Effective mass along ∇x from the ground state's density, in a centred rectangular lattice with plane group cm

In the infinite continuum, H = −∇² + (∇²√ρ)/√ρ has ground state √ρ, where

ρ = 1 + 0.8 C₁ − 0.25 C₂
C₁ = cos x cos y
C₂ = sin 2y

The coordinates are the phases of the reciprocal basis vectors, in which ∇² = ∂x² + 2∂y². For small k along ∇x the lowest band is φ|k|². Bound φ = m/m*, which is also a mean-field condensate's superfluid fraction at this density.

Bounds are rounded outwards (lower ones down, upper ones up). Percentages come from the printed numbers.

For periodic u, the state √ρ exp(iκ(x + u)) has energy κ²J, where J = ⟨ρ|∇(x + u)|²⟩ is a mean over the cell. The best u is exact to order κ², so φ = min J. Subdividing the cell proves 0.08 ≤ ρ ≤ 1.92, so φ ≥ 0.08. By Cauchy–Schwarz, any conserved current also gives a lower bound. A uniform one gives φ ≥ 1/⟨1/ρ⟩ ≥ 0.68, and straight streamlines (Leggett) the mean of each line's harmonic mean, φ ≥ 0.79. At fixed x, ρ averages to 1, so no u(x) improves on φ ≤ 1.

Any u has a residual r = ∇·ρ∇(x + u), and correcting it would lower J by exactly ⟨r (−∇·ρ∇)⁻¹ r⟩. Replacing ρ there by its extremes puts the minimum between J − R/0.08 and J − R/1.92, where R = ⟨r (−∇²)⁻¹ r⟩. These five waves are needed, with −∇²f = tf:

wave | t | mean square
f₁ = sin x cos y | 3 | 1/4
f₂ = sin x sin y | 3 | 1/4
f₃ = sin 2x | 4 | 1/2
f₄ = sin 2x cos 2y | 12 | 1/4
f₅ = sin x sin 3y | 19 | 1/4

∇x·∇C₁ = −f₁ and ∇x·∇C₂ = 0. So u = 0 has r = −0.8 f₁ and R = 0.8²×(1/4)/3 ≈ 0.05333, giving 0.333 ≤ φ ≤ 0.973, which gains nothing from below. Next vary u in f₁.

−∇·(C₁∇f₁) = (1/2) f₃ + (3/2) f₄
−∇·(C₂∇f₁) = −(1/2) f₂ + (7/2) f₅

With coefficient c₁, J = 1 + 0.4 c₁ + 0.75 c₁². Near its minimum, u = −0.27 f₁ has J ≈ 0.9467 and
r = 0.01 f₁ + 0.03375 f₂ + 0.108 f₃ + 0.324 f₄ − 0.23625 f₅.
Then R ≈ 0.00448 (its largest parts being 49% from f₄, 33% from f₃ and 16% from f₅), so 0.890 ≤ φ ≤ 0.945. The best u has the symmetry of ∇x·∇ρ, and all such waves up to a cutoff give:

symmetrized waves in u | J ≤ | φ ≥ | φ ≤ | width/(1 − φ) | time
2 with t ≤ 3 | 0.947 | 0.892 | 0.945 | 89% | 1 ms
5 with t ≤ 11 | 0.946 | 0.904 | 0.944 | 67% | 0.8 ms
12 with t ≤ 24 | 0.9413 | 0.9365 | 0.9411 | 7.7% | 0.9 ms
29 with t ≤ 51 | 0.94069 | 0.93998 | 0.94066 | 1.1% | 5 ms
65 with t ≤ 123 | 0.940588 | 0.940537 | 0.940586 | 0.082% | 2 ms
144 with t ≤ 267 | 0.9405798 | 0.9405780 | 0.9405797 | 0.0029% | 12 ms

So 1.0631741 ≤ m*/m ≤ 1.0631761. Second order in ρ − 1 gives 1 − 0.05333, which is provably too high, by about 10% of 1 − φ. Along ∇y, φ lies in [0.8276, 0.8277], so that direction is heavier.

Changing the modulation gives:

ρ | second order | certified φ
1 + 0.4 C₁ − 0.125 C₂ | 0.9867 | [0.9863, 0.9864]
1 − 0.25 C₂ | 1 | 1
1 + 0.8 C₁ | 0.9467 | [0.9420, 0.9421]